14 particles with the Coulomb repulsion 1/r in a periodic 2D cell

14 identical classical particles lie in a periodic cell of area 14, which is a 1 : √3 rectangle. They and their images interact by v(r) = 1/r, in a uniform neutralizing background. Enclose e₀, the least value of the energy per particle e.

Bounds, including the one on the difference from the infinite crystal, are rounded outwards (lower ones down, upper ones up). Gaps come from the printed bounds.

The edges are 2.843, 4.924, and the wave exp(2πik·x) with indices (n₁ n₂) has k² = q/24.249, where q = 3n₁² + n₂². Take Ewald's split v = s + w with s = erfc(√π r)/r, and let a hat denote the Fourier transform. Then e = b + ½ Σ s(r) + ½ Σ m ŵ(k). The first sum is over a particle's partners and images, averaged over particles, and the second over k ≠ 0, with m = |Σ exp(2πik·x)|²/196. The constant is b = [−ŝ(0) − w(0)]/2 = −2. Both sums are nonnegative, and a particle's own images give 3.62×10⁻¹³, so e₀ ≥ −2.0000.

A Bravais lattice fits if its reciprocal basis has integer indices with determinant ±14. The best found are:
basis | q | first three r (partners) | ½ Σ s | ½ Σ m ŵ | e, at most
(1 5) (3 1) | 28, 28 | 1.075 (6), 1.861 (6), 2.149 (6) | 0.0197421053 | 0.0197421053 | −1.960515789
(2 3) (2 −4) | 21, 28 | 0.931 (2), 1.075 (2), 1.422 (4) | 0.02823 | 0.02823 | −1.9435
(1 4) (3 −2) | 19, 31 | 0.885 (2), 1.131 (2), 1.407 (2) | 0.0345 | 0.0345 | −1.9310
(2 −2) (1 6) | 16, 39 | 0.812 (2), 1.268 (2), 1.332 (2) | 0.05323 | 0.05323 | −1.8935
None of 304 numerical descents beats the first.

Following Delsarte and Yudin, move a function g(x) = Σ g_k cos(2πk·x)/14 from the first sum to the second. Both stay nonnegative if g lies below s summed over images and g_k ≥ −ŵ(k), and the bound rises by [g₀ − g(0)]/2. Linear programs find g, and Taylor bounds on boxes prove the inequality. Gaps are relative to the 0.0395 between b and the upper bound. Unused waves have g_k = 0, so their ½ Σ m ŵ is dropped, which is listed for the best trial on the same scale. The relaxed (dual) optimum can give an unused wave an impossible m ≤ −0.002, and the first with k² < 5.5 is named.
q up to | waves | lower bound | gap | dropped | violated | seconds
7 | 14 | −1.9929 | 82% | 50% | m(0 3) = −0.59 | 0.2
16 | 32 | −1.9810 | 52% | 50% | m(1 4) = −0.17 | 0.2
27 | 44 | −1.9805 | 51% | 50% | m(3 3) = −0.20 | 0.2
52 | 102 | −1.96052092 | 0.013% | under 0.1% | – | 0.9 (second of two passes)
81 | 148 | −1.96052091 | 0.013% | under 0.1% | – | 0.3
121 | 218 | −1.960515860 | 0.00018% | under 0.1% | – | 0.3 (second of two passes)
So −1.960515860 ≤ e₀ ≤ −1.960515789. The smallest gaps also reflect the solver's tolerance, which tightens from row to row.

Some waves of the best certificate, with m averaged over those related by symmetry (uncertified; 0 means zero within the solvers' tolerance):
indices | number | q | k | ŵ | ŵ + g_k | m, relaxed | m, trial
(0 1) | 2 | 1 | 0.203 | 3.01 | 3.01 | 0 | 0
(1 0) | 2 | 3 | 0.352 | 1.07 | 1.06 | 0 | 0
(0 2) | 2 | 4 | 0.406 | 0.760 | 0.740 | 0 | 0
(1 3) | 4 | 12 | 0.703 | 0.111 | 0.0749 | 0 | 0
(2 0) | 2 | 12 | 0.703 | 0.111 | 0.0758 | 0 | 0
(2 1) | 4 | 13 | 0.732 | 0.0908 | 0.0580 | 0 | 0
(0 4) | 2 | 16 | 0.812 | 0.0514 | 0.0227 | 0 | 0
(2 2) | 4 | 16 | 0.812 | 0.0514 | 0.0207 | 0 | 0
(1 4) | 4 | 19 | 0.885 | 0.0299 | 0.0038 | 0 | 0
(2 3) | 4 | 21 | 0.931 | 0.0211 | 1.5×10⁻⁵ | 0 | 0
(0 5) | 2 | 25 | 1.015 | 0.0108 | 6.9×10⁻⁶ | 0 | 0
(3 0) | 2 | 27 | 1.055 | 0.00774 | 5.4×10⁻⁶ | 0 | 0
(1 5) | 4 | 28 | 1.075 | 0.00658 | 0 | 0.50 | 0.50
(2 4) | 4 | 28 | 1.075 | 0.00658 | 0 | 0.50 | 0.50
(3 1) | 4 | 28 | 1.075 | 0.00658 | 0 | 0.50 | 0.50
(3 2) | 4 | 31 | 1.131 | 0.00406 | 5.3×10⁻⁶ | 0 | 0
(0 6) | 2 | 36 | 1.218 | 0.00185 | 0.0017 | 0 | 0
(3 3) | 4 | 36 | 1.218 | 0.00185 | 2.3×10⁻⁵ | 0 | 0
(2 5) | 4 | 37 | 1.235 | 0.00159 | 1.1×10⁻⁵ | 0 | 0
(1 6) | 4 | 39 | 1.268 | 0.00117 | 0.0012 | 0 | 0

The infinite triangular crystal has e = −1.960515789. The trial matches that, and nothing in this cell is more than 7.1×10⁻⁸ lower.